Two-electron density-matrix bounds for vinylene carbonate (C₃H₂O₃), (12e, 12o)

The model geometry is planar C2v, with these bond lengths in Å: C1–O1 1.19; C1–O2, C1–O3 1.36; C2–O2, C3–O3 1.36; C2–C3 1.33; C2–H1, C3–H2 1.07. Angles: O3–C1–O2 108°, H1–C2–O2 118°. H is the Coulomb Hamiltonian of 12 electrons in the 12 natural orbitals of a ¹A₁ CASSCF/cc-pVDZ solution, with 16 inner orbitals (9 a₁, 1 a₂, 1 b₁, 5 b₂) kept full. This finite model is defined by its integrals in double precision, and its lower bounds say nothing about the continuum.

Orbitals (C2v labels; main atomic weights):
1 (a₁): σ(C1–O2, C1–O3); O2/O3 2p 54%, C1 2p 17%
2 (a₁): σ(C–O); O2/O3 2p 60%, C2/C3 2p 26%
3 (b₂): σ(C2–O2, C3–O3); O2/O3 2p 63%, C2/C3 2p 23%
4 (b₂): σ(C1–O2, C1–O3); O2/O3 2p 69%, C1 2p 20%
5 (b₁): π(C1–O1); O1 2p 68%, C1 2p 26%
6 (b₁): π(C2–C3); C2/C3 2p 91%
7 (a₂): π*(C2–C3); C2/C3 2p 94%
8 (b₁): π*(C1–O1); C1 2p 56%, O1 2p 27%
9 (a₁): σ*(C1–O2, C1–O3); C1 2s 31%, O2/O3 2p 26%, C1 2p 19%
10 (a₁): σ*(C2–O2, C3–O3); C2/C3 2p 37%, O2/O3 2p 30%
11 (b₂): σ*(C2–O2, C3–O3); C2/C3 2p 39%, O2/O3 2p 24%, C2/C3 2s 20%
12 (b₂): σ*(C1–O2, C1–O3); C1 2p 47%, O2/O3 2p 17%, non-valence 19%

The determinant Φ with occupations |222222000000⟩ lies at −339.3590 hartree. E is H's lowest singlet eigenvalue, in millihartree (mEh) from there, and −E will be called the correlation energy. How closely does each positivity condition bound E, and what does it forbid?

Energy bounds are rounded outwards (lower ones down, upper ones up). The gaps and percentages that follow come from the printed numbers, and are rounded down where marked ≥.

⟨H⟩ is linear in the one- and two-electron density matrices (the moments), so its minimum under conditions that every state obeys is a lower bound, here certified in interval arithmetic. The minimizing moments are called the optimum. With annihilators a, occupations n = a†a and their total N, ⟨B†B⟩ ≥ 0 for any linear combination B of monomials aa (D), a†a† (Q) or a†a (G). For aaa (T1) or a†aa (T2), the three-electron terms cancel in ⟨B†B + BB†⟩ ≥ 0. The moments are spin-invariant, and obey the sum rules ⟨X(N − 12)⟩ = ⟨XS_z⟩ = 0 for X = 1 or a†a. So the 12 electrons form 21 singlet and 45 triplet pairs, as do the 12 holes. The 1,449 distinct moments fill blocks of these sizes.
operators | A₁ | A₂ | B₁ | B₂
D, Q, spin 0 | 27 | 16 | 16 | 19
D, Q, spin 1 | 15 | 16 | 16 | 19
G, spin 0 | 42 | 32 | 32 | 38
G, spin 1 | 42 | 32 | 32 | 38
T1, spin 1/2 | 148 | 137 | 139 | 148
T1, spin 3/2 | 52 | 63 | 53 | 52
T2, spin 1/2 | 448 | 412 | 420 | 448
T2, spin 3/2 | 200 | 200 | 192 | 200

H couples Φ by V = 134 mEh to a function with occupations |222220200000⟩ that lies Δ = 636 above it, so those two alone reach about Δ/2 − √(V² + Δ²/4) = −27. Full CI (57,008 ¹A₁ functions) gives a state Ψ with the leading weights |222222000000⟩ 0.900, |222220200000⟩ 0.034, |222202020000⟩ 0.020, |211222000110⟩ 0.0054, |122122001001⟩ 0.0042, |222022002000⟩ 0.0029 and occupations 1.985, 1.980, 1.978, 1.976, 1.953, 1.920, 0.078, 0.048, 0.027, 0.022, 0.018, 0.014. Ψ proves E ≤ −159.616 and is numerically exact, so a lower bound's gap to that is its own slack. Among cheaper upper bounds, CISD (193 functions) gives −148.0, CISDT (1,523 functions) gives −148.5 and CISDTQ (7,174 functions) gives −159.22.

In the ladder, Pauli caps each spin orbital at one electron. An eigenvalue is the least value of a condition's mean square over B with coefficients of norm 1, and the last column has those below −10⁻⁵ of the next two conditions, at each optimum.
conditions | E ≥ | gap | gap over −E | seconds | eigenvalues
D | −12551 | 12391.384 | 7763% | 2.7 | Q −4.8, G −29
D+Pauli | −8557 | 8397.384 | 5261% | 2.5 | Q −1.0, G −9.5
DQ | −3577 | 3417.384 | 2141% | 2.5 | G −5.0, T1 −0.50
DG | −179.47 | 19.854 | 12% | 3.2 | Q −0.037, T1 −0.037
DQG | −175.62 | 16.004 | 10% | 3.6 | T1 −0.0074, T2 −0.019
DQG+T1 | −165.16 | 5.544 | 3.5% | 12 | T2 −0.0062
DQG+T2 | −160.074 | 0.458 | 0.29% | 105 | T1 −0.00002
DQG+T1+T2 | −160.073 | 0.457 | 0.29% | 116 | –

D alone lets orbital 3 [σ(C2–O2, C3–O3)] hold 4.04 electrons, and Pauli closes 32% of the D gap.

The D+Pauli optimum violates Q, for example on orbital 1 [σ(C1–O2, C1–O3)]. For B = a†₁↑a†₁↓, B†B = (1−n₁↑)(1−n₁↓) = 1 − n₁↑ − n₁↓ + n₁↑n₁↓ has the mean 0.002 in Ψ, but −0.888 in that optimum. In all, Q closes 59% of the D+Pauli gap. Imposing this inequality alone gives E ≥ −8533, or 0.5% of the gain from Q.

The DQ optimum violates G, for example on orbitals 6 [π(C2–C3)] and 12 [σ*(C1–O2, C1–O3)]. For B = a†₆↑a₁₂↓, B†B = (1−n₆↑)n₁₂↓ = n₁₂↓ − n₆↑n₁₂↓ has the rounded mean 0.000 in Ψ, but −1.357 in that optimum. In all, G closes 99.5% of the DQ gap. Imposing this inequality alone gives E ≥ −3566, or 0.3% of the gain from G. All of G on these 2 orbitals gives E ≥ −3566, or 0.3% of that gain.

The DG optimum violates Q, for example on orbitals 2 [σ(C–O)], 6 [π(C2–C3)] and 7 [π*(C2–C3)]. Take B₁ = a†₇↑a†₇↓, B₂ = a†₆↑a†₆↓ and B₃ = a†₂↑a†₂↓.
rounded mean of | Ψ | DG
B₁†B₁ = (1−n₇↑)(1−n₇↓) = 1 − n₇↑ − n₇↓ + n₇↑n₇↓ | 0.959 | 0.957
B₂†B₂ = (1−n₆↑)(1−n₆↓) = 1 − n₆↑ − n₆↓ + n₆↑n₆↓ | 0.037 | 0.037
B₃†B₃ = (1−n₂↑)(1−n₂↓) = 1 − n₂↑ − n₂↓ + n₂↑n₂↓ | 0.003 | 0.001
B₁†B₂ = a₇↓a₇↑a†₆↑a†₆↓ = a†₆↑a†₆↓a₇↓a₇↑ | −0.187 | −0.187
B₁†B₃ = a₇↓a₇↑a†₂↑a†₂↓ = a†₂↑a†₂↓a₇↓a₇↑ | −0.003 | −0.033
B₂†B₃ = a₆↓a₆↑a†₂↑a†₂↓ = a†₂↑a†₂↓a₆↓a₆↑ | 0.001 | −0.005
For B = B₁ + 4B₂ + 4B₃, the last column gives ⟨B†B⟩ = 0.957 + 16×0.037 + 16×0.001 − 8×0.187 − 8×0.033 − 32×0.005 = −0.355, against 0.111 in Ψ. In all, Q closes 19% of the DG gap. Imposing this 3×3 block alone gives E ≥ −179.39, or 2.1% of the gain from Q. All of Q on these 3 orbitals gives E ≥ −179.39, or 2.1% of that gain.

The DQG optimum violates T1, for example on orbitals 5 [π(C1–O1)], 6 [π(C2–C3)] and 8 [π*(C1–O1)]. For B = a₈↑a₆↑a₅↑ (braces are anticommutators), {B†, B} = n₅↑n₆↑n₈↑ + (1−n₅↑)(1−n₆↑)(1−n₈↑) = 1 − n₅↑ − n₆↑ − n₈↑ + n₅↑n₆↑ + n₅↑n₈↑ + n₆↑n₈↑ has the mean 0.0002 in Ψ, but −0.0014 in that optimum. In all, T1 closes 65% of the DQG gap. Imposing this inequality alone gives E ≥ −175.60, or 0.2% of the gain from T1. All of T1 on these 3 orbitals gives E ≥ −175.54, or 0.8% of that gain.

The DQG optimum violates T2, for example on orbitals 5 [π(C1–O1)], 6 [π(C2–C3)], 7 [π*(C2–C3)] and 8 [π*(C1–O1)]. Take B₁ = a†₇↓a₈↑a₆↑ and B₂ = a†₇↓a₈↑a₅↑.
rounded mean of | Ψ | DQG
{B₁†, B₁} = n₆↑(1−n₇↓)n₈↑ + (1−n₆↑)n₇↓(1−n₈↑) = n₇↓ − n₆↑n₇↓ + n₆↑n₈↑ − n₇↓n₈↑ | 0.0583 | 0.0414
{B₂†, B₂} = n₅↑(1−n₇↓)n₈↑ + (1−n₅↑)n₇↓(1−n₈↑) | 0.0020 | −0.0004
{B₁†, B₂} = [(1−n₇↓)n₈↑ − n₇↓(1−n₈↑)]a†₆↑a₅↑ = −(n₇↓ − n₈↑)a†₆↑a₅↑ | 0.0089 | 0.0069
The last column's −0.0004 for B₂ is already impossible, and the cross term makes it worse. For B = B₁ − 4B₂, ⟨B†B + BB†⟩ = 0.0414 − 16×0.0004 − 8×0.0069 = −0.0202, against 0.0191 in Ψ. In all, T2 closes 97% of the DQG gap. Imposing this 2×2 block alone gives E ≥ −175.59, or 0.2% of the gain from T2. All of T2 on these 4 orbitals gives E ≥ −175.41, or 1.4% of that gain.

The DQG+T1 optimum violates T2, for example on orbitals 2 [σ(C–O)], 3 [σ(C2–O2, C3–O3)], 5 [π(C1–O1)], 6 [π(C2–C3)], 7 [π*(C2–C3)] and 10, 11 [σ*(C2–O2, C3–O3)]. Take B₁ = a†₂↓a₁₁↑a₆↑, B₂ = a†₃↓a₁₀↑a₆↑, B₃ = a†₆↓a₇↑a₆↑ and B₄ = a†₅↓a₇↑a₅↑, with {B₁†, B₄} = {B₂†, B₄} = 0.
rounded mean of | Ψ | DQG+T1
{B₁†, B₁} = (1−n₂↓)n₆↑n₁₁↑ + n₂↓(1−n₆↑)(1−n₁₁↑) = n₂↓ − n₂↓n₆↑ − n₂↓n₁₁↑ + n₆↑n₁₁↑ | 0.041545 | 0.041462
{B₂†, B₂} = (1−n₃↓)n₆↑n₁₀↑ + n₃↓(1−n₆↑)(1−n₁₀↑) | 0.042860 | 0.041319
{B₃†, B₃} = n₆↑(1−n₆↓)n₇↑ + (1−n₆↑)n₆↓(1−n₇↑) | 0.002090 | 0.002231
{B₄†, B₄} = n₅↑(1−n₅↓)n₇↑ + (1−n₅↑)n₅↓(1−n₇↑) | 0.001800 | 0.001669
{B₁†, B₂} = −[n₆↑ + (1−n₆↑)]a†₃↓a†₁₁↑a₁₀↑a₂↓ = −a†₃↓a†₁₁↑a₁₀↑a₂↓ | 0.003372 | 0.003045
{B₁†, B₃} = −[n₆↑ + (1−n₆↑)]a†₆↓a†₁₁↑a₇↑a₂↓ = −a†₆↓a†₁₁↑a₇↑a₂↓ | 0.002425 | 0.004397
{B₂†, B₃} = −[n₆↑ + (1−n₆↑)]a†₆↓a†₁₀↑a₇↑a₃↓ = −a†₆↓a†₁₀↑a₇↑a₃↓ | 0.002865 | 0.004840
{B₃†, B₄} = [n₇↑ + (1−n₇↑)]a†₅↓a†₆↑a₆↓a₅↑ = a†₅↓a†₆↑a₆↓a₅↑ | −0.001457 | −0.001502
For B = B₁ + B₂ − 9B₃ − 8B₄, the last column gives ⟨B†B + BB†⟩ = 0.041462 + 0.041319 + 81×0.002231 + 64×0.001669 + 2×0.003045 − 18×0.004397 − 18×0.004840 − 144×0.001502 = −0.006156, against 0.070611 in Ψ. In all, T2 closes 92% of the DQG+T1 gap. Imposing this 4×4 block alone gains next to nothing. All of T2 on these 7 orbitals gives E ≥ −165.09, or 1.4% of the gain from T2.

The optima's moments, here and above, are uncertified. In this selection, n with no arrow counts both spins, and S is an orbital's spin.
rounded mean of | Ψ | DQG+T1+T2 | DQG+T1 | DQG | DQ
n₁ | 1.985 | 1.985 | 1.984 | 1.981 | 1.000
n₂ | 1.980 | 1.980 | 1.978 | 1.977 | 1.000
n₃ | 1.978 | 1.978 | 1.976 | 1.975 | 1.000
n₄ | 1.976 | 1.975 | 1.974 | 1.973 | 1.000
n₅ | 1.953 | 1.953 | 1.953 | 1.950 | 1.000
n₆ | 1.920 | 1.920 | 1.917 | 1.915 | 1.000
n₇ | 0.078 | 0.079 | 0.081 | 0.084 | 1.000
n₈ | 0.048 | 0.048 | 0.049 | 0.051 | 1.000
n₉ | 0.027 | 0.027 | 0.029 | 0.029 | 1.000
n₁₀ | 0.022 | 0.022 | 0.025 | 0.026 | 1.000
n₁₁ | 0.018 | 0.018 | 0.018 | 0.021 | 1.000
n₁₂ | 0.014 | 0.014 | 0.015 | 0.018 | 1.000
a†₇↑a†₇↓a₆↓a₆↑ | −0.187 | −0.187 | −0.188 | −0.186 | 0.000
a†₈↑a†₈↓a₅↓a₅↑ | −0.145 | −0.145 | −0.144 | −0.146 | 0.000
a†₉↑a†₉↓a₄↓a₄↑ | −0.056 | −0.056 | −0.055 | −0.059 | 0.000
S₁₀·S₁₁ | −0.005 | −0.005 | −0.005 | −0.004 | −0.014
S₂·S₃ | −0.004 | −0.004 | −0.003 | −0.003 | −0.194

So −160.073 ≤ E ≤ −159.616. CISD provably holds at least 148.0/175.62 ≥ 84.2% of the correlation energy by DQG, and 148.0/160.073 ≥ 92.4% by DQG+T1+T2.